Quantum Max Cut on a graph with 7 vertices and 10 edges

On 7 qubits, hᵢⱼ = (1 − SWAPᵢⱼ)/2 projects on a singlet. Bound the top eigenvalue λ of Σ hᵢⱼ over the 10 edges 1–2, 1–5, 2–3, 2–5, 3–4, 3–7, 4–5, 5–6, 5–7, 6–7.

Bounds are rounded outwards (lower ones down, upper ones up). Percentages come from the printed bounds, and the share of λ that the matching achieves is rounded down.

Any state's score bounds λ from below. A maximum cut, {1,2,4,6,7} | {3,5}, misses 1–2, 6–7, and scores 8/2 as a product state. Singlets on the matching 1–5, 3–4, 6–7 leave 1/4 on the other edges, and score 3 + 7/4 = 4.75.

From above, a star of d edges has Σh ≤ (d+1)/2, so the positive parts of 2⟨h⟩ − 1 form a fractional matching. Its dual, yᵢ + yⱼ ≥ 1 with y = 1/2 on every vertex, gives λ ≤ (10 + 3.5)/2 = 6.75.

Squares of Hermitian operators are nonnegative, and expand by h² = h and {hᵢⱼ, hᵢₖ} = (hᵢⱼ + hᵢₖ − hⱼₖ)/2. Images are under (1 6)(2 7).
  (5 − 3(h₂₃ + h₃₇) − h₃₄)² = 25 − 15(h₂₃ + h₃₇) − 6h₃₄ − 1.5(h₂₄ + h₄₇) − 4.5h₂₇, weight 4
  (5 − 2h₃₄ − 4h₄₅)² = 25 − 12h₃₄ − 20h₄₅ − 4h₃₅, weight 3
  (3 − 2(h₁₂ + h₁₅ + h₂₅))² = 9 − 6(h₁₂ + h₁₅ + h₂₅), weight 10, 2 images
The weighted sum is ≥ 0, with constant 4×25 + 3×25 + 2×10×9 = 355. Dropping non-edges, each coefficient of −h should reach 60:
  1–2, 6–7: 10×6 = 60
  1–5, 5–6: 10×6 = 60
  2–3, 3–7: 4×15 = 60
  2–5, 5–7: 10×6 = 60
  3–4: 4×6 + 3×12 = 60
  4–5: 3×20 = 60
So λ ≤ 355/60 < 5.9167.

Diagonalization certifies 5.51435 ≤ λ ≤ 5.51436. Measured from the lower end, the stars are 22% off and these squares 7.3%. At level k of a hierarchy, a semidefinite program finds the best sum of squares of degree-k polynomials in Paulis or swaps:
  Pauli level 1 (13 moments): λ ≤ 7.6195, 38% off
  swap level 1 (70 moments): λ ≤ 5.5928, 1.4% off
  Pauli level 2 (70 moments): λ ≤ 5.5418, 0.50% off
  swap level 2 (127 moments, 0.5 s): λ ≤ 5.51436, <0.001% off

Uncertified ⟨h⟩ at swap level 1 (in brackets, the top eigenstate), for one edge of each symmetry class: 0.69 (0.66) on 1–2, 0.33 (0.27) on 1–5, 0.65 (0.64) on 2–3, 0.43 (0.48) on 2–5, 0.62 (0.61) on 3–4, 0.79 (0.80) on 4–5. The relaxation puts 7.578 on the 21 pairs within {1…7}, where a total spin ≥ 1/2 allows (7 − 1)(7 + 3)/8 = 7.5. That constraint alone gives 5.5902, closing 3% of the gap.

Total spin 7/2 scores 0. For each lower total spin S, the top eigenvalue, and its bound from swap level 1 with ⟨hS²⟩ = S(S+1)⟨h⟩ imposed:
  S = 5/2, irrep [6,1], dimension 7 − 1 = 6: x/2 ≈ 3.151, where x² − 9x + 17 = 0; bound 3.152
  S = 3/2, irrep [5,2], dimension 21 − 7 = 14: 5.053; bound 5.056
  S = 1/2, irrep [4,3], dimension 35 − 21 = 14: 5.514; bound 5.549
Only S = 1/2 has a bound reaching λ.

By the printed squares alone, the matching achieves 4.75/5.9167 ≥ 80.2% of λ.